Bounding H² instead of H: six Pauli strings on two qubits

Each site has a spin ½ with Pauli matrices X, Y, Z, and a string is a product of these. Enclose the lowest eigenvalue E₀ of
  (a) H = −X₁X₂ + Z₁X₂ + 2X₁Z₂ + Y₁Z₂ − X₁Y₂ − 2Z₁Y₂
  (b) H = −2X₁X₂ + Z₁X₂ + X₁Z₂ + 2Y₁Z₂ − 3X₁Y₂ + 3Z₁Y₂
  (c) H = −2X₁X₂ + Z₁X₂ − 3X₁Z₂ + 3Y₁Z₂ + 2X₁Y₂ − 2Z₁Y₂

Bounds are rounded outwards (lower ones down, upper ones up). Percentages come from the rounded numbers as printed.

(a) A sum Σ aP of mutually anticommuting strings squares to Σ a², so it is at least −√(Σ a²). Splitting the terms into such groups,
  −X₁X₂ + 2X₁Z₂ − X₁Y₂ ≥ −√(1 + 4 + 1) = −√6
  Z₁X₂ − 2Z₁Y₂ ≥ −√(1 + 4) = −√5
  Y₁Z₂ ≥ −1
and E₀ ≥ −1 − √5 − √6 ≥ −5.6856.

In H², only commuting pairs leave cross terms:
  2(−X₁X₂)(Y₁Z₂) = −2Z₁Y₂
  2(−X₁X₂)(−2Z₁Y₂) = 4Y₁Z₂
  2(Z₁X₂)(2X₁Z₂) = 4Y₁Y₂
  2(Z₁X₂)(Y₁Z₂) = −2X₁Y₂
  2(Z₁X₂)(−X₁Y₂) = 2Y₁Z₂
  2(2X₁Z₂)(−2Z₁Y₂) = 8Y₁X₂
  2(Y₁Z₂)(−X₁Y₂) = 2Z₁X₂
  2(Y₁Z₂)(−2Z₁Y₂) = −4X₁X₂
So H² = 12 − 2Z₁Y₂ + 6Y₁Z₂ + 4Y₁Y₂ − 2X₁Y₂ + 8Y₁X₂ + 2Z₁X₂ − 4X₁X₂. Shifting H cancels X₁X₂: (H − 2)² = 16 + 6Z₁Y₂ + 2Y₁Z₂ + 4Y₁Y₂ + 2X₁Y₂ − 2Z₁X₂ + 8Y₁X₂ − 8X₁Z₂.

Grouping again,
  −2Z₁X₂ + 6Z₁Y₂ ≤ √(4 + 36) = 2√10
  8Y₁X₂ + 2Y₁Z₂ + 4Y₁Y₂ ≤ √(64 + 4 + 16) = 2√21
  −8X₁Z₂ + 2X₁Y₂ ≤ √(64 + 4) = 2√17
Thus (H − 2)² ≤ 16 + 2√10 + 2√17 + 2√21 and E₀ ≥ −4.3037.

For an upper bound, take the state (unnormalized, with Z = 1 on ↑):
  7|↑↑⟩ + (−3 + 6i)|↑↓⟩ + (−6 + i)|↓↑⟩ + (−2 + 7i)|↓↓⟩ on sites 1 and 2, with ⟨X₁X₂⟩ = 5/46, ⟨X₁Y₂⟩ = ⟨Y₁Z₂⟩ = 4/23, ⟨X₁Z₂⟩ = −45/46, ⟨Z₁X₂⟩ = −10/23, ⟨Z₁Y₂⟩ = 41/46
This gives ⟨H⟩ = −5/46 − 10/23 + 2·(−45/46) + 4/23 − 4/23 − 2·(41/46) = −197/46 ≤ −4.2826.

Hence −4.3037 ≤ E₀ ≤ −4.2826, a gap of 0.49% of the trial energy's depth below the spectrum's mean (at 0). Numerically (uncertified) E₀ ≈ −4.2902, so the lower bound has 64% of the slack.

(b) Grouping the terms,
  −2X₁X₂ + Z₁X₂ ≥ −√(4 + 1) = −√5
  X₁Z₂ + 2Y₁Z₂ ≥ −√(1 + 4) = −√5
  −3X₁Y₂ + 3Z₁Y₂ ≥ −√(9 + 9) = −3√2
and E₀ ≥ −3√2 − 2√5 ≥ −8.7148.

The cross terms are
  2(−2X₁X₂)(2Y₁Z₂) = −8Z₁Y₂
  2(−2X₁X₂)(3Z₁Y₂) = −12Y₁Z₂
  2(Z₁X₂)(X₁Z₂) = 2Y₁Y₂
  2(Z₁X₂)(2Y₁Z₂) = −4X₁Y₂
  2(Z₁X₂)(−3X₁Y₂) = 6Y₁Z₂
  2(X₁Z₂)(3Z₁Y₂) = −6Y₁X₂
  2(2Y₁Z₂)(−3X₁Y₂) = 12Z₁X₂
  2(2Y₁Z₂)(3Z₁Y₂) = 12X₁X₂
So H² = 28 − 8Z₁Y₂ − 6Y₁Z₂ + 2Y₁Y₂ − 4X₁Y₂ − 6Y₁X₂ + 12Z₁X₂ + 12X₁X₂. Shifting H cancels X₁Y₂: (H − 2/3)² = 256/9 − 12Z₁Y₂ − (26/3)Y₁Z₂ + (44/3)X₁X₂ + 2Y₁Y₂ + (32/3)Z₁X₂ − 6Y₁X₂ − (4/3)X₁Z₂.

Grouping again,
  (44/3)X₁X₂ + (32/3)Z₁X₂ − 6Y₁X₂ ≤ √(1936/9 + 1024/9 + 36) = 2√821/3
  −(4/3)X₁Z₂ − (26/3)Y₁Z₂ ≤ √(16/9 + 676/9) = 2√173/3
  −12Z₁Y₂ + 2Y₁Y₂ ≤ √(144 + 4) = 2√37
Thus (H − 2/3)² ≤ 256/9 + 2√37 + 2√173/3 + 2√821/3 and E₀ ≥ −7.6087.

For an upper bound, take the state:
  (2 + 5i)|↑↑⟩ + 6|↑↓⟩ + (5 − 3i)|↓↑⟩ + (1 + 5i)|↓↓⟩ on sites 1 and 2, with ⟨X₁X₂⟩ = 114/125, ⟨X₁Y₂⟩ = 46/125, ⟨X₁Z₂⟩ = −22/125, ⟨Y₁Z₂⟩ = −122/125, ⟨Z₁X₂⟩ = 44/125, ⟨Z₁Y₂⟩ = −116/125
This gives ⟨H⟩ = −2·(114/125) + 44/125 − 22/125 + 2·(−122/125) − 3·(46/125) + 3·(−116/125) = −7.488.

Hence −7.6087 ≤ E₀ ≤ −7.488, a gap of 1.6% of the trial energy's depth below the spectrum's mean (at 0). Numerically E₀ ≈ −7.5074, so the lower bound has 84% of the slack.

(c) Grouping the terms,
  −2X₁X₂ + Z₁X₂ ≥ −√(4 + 1) = −√5
  −3X₁Z₂ + 3Y₁Z₂ ≥ −√(9 + 9) = −3√2
  2X₁Y₂ − 2Z₁Y₂ ≥ −√(4 + 4) = −2√2
and E₀ ≥ −5√2 − √5 ≥ −9.3072.

The cross terms are
  2(−2X₁X₂)(3Y₁Z₂) = −12Z₁Y₂
  2(−2X₁X₂)(−2Z₁Y₂) = 8Y₁Z₂
  2(Z₁X₂)(−3X₁Z₂) = −6Y₁Y₂
  2(Z₁X₂)(3Y₁Z₂) = −6X₁Y₂
  2(Z₁X₂)(2X₁Y₂) = −4Y₁Z₂
  2(−3X₁Z₂)(−2Z₁Y₂) = −12Y₁X₂
  2(3Y₁Z₂)(2X₁Y₂) = −12Z₁X₂
  2(3Y₁Z₂)(−2Z₁Y₂) = −12X₁X₂
So H² = 31 − 12Z₁Y₂ + 4Y₁Z₂ − 6Y₁Y₂ − 6X₁Y₂ − 12Y₁X₂ − 12Z₁X₂ − 12X₁X₂. Shifting H cancels Z₁Y₂ and X₁X₂: (H − 3)² = 40 − 14Y₁Z₂ − 6Y₁Y₂ − 18X₁Y₂ − 18Z₁X₂ − 12Y₁X₂ + 18X₁Z₂.

Grouping again,
  −18Z₁X₂ − 12Y₁X₂ ≤ √(324 + 144) = 6√13
  18X₁Z₂ − 18X₁Y₂ ≤ √(324 + 324) = 18√2
  −14Y₁Z₂ − 6Y₁Y₂ ≤ √(196 + 36) = 2√58
Thus (H − 3)² ≤ 40 + 18√2 + 6√13 + 2√58 and E₀ ≥ −7.1154.

For an upper bound, take the state:
  7|↑↑⟩ + (−5 + i)|↑↓⟩ + (3 − 4i)|↓↑⟩ + (3 − 6i)|↓↓⟩ on sites 1 and 2, with ⟨X₁X₂⟩ = 4/145, ⟨X₁Y₂⟩ = −118/145, ⟨X₁Z₂⟩ = 84/145, ⟨Y₁Z₂⟩ = −22/29, ⟨Z₁X₂⟩ = −136/145, ⟨Z₁Y₂⟩ = 26/145
This gives ⟨H⟩ = −2·(4/145) − 136/145 − 3·(84/145) + 3·(−22/29) + 2·(−118/145) − 2·(26/145) = −1014/145 ≤ −6.9931.

Hence −7.1154 ≤ E₀ ≤ −6.9931, a gap of 1.7% of the trial energy's depth below the spectrum's mean (at 0). Numerically E₀ ≈ −7.0072, so the lower bound has 88% of the slack.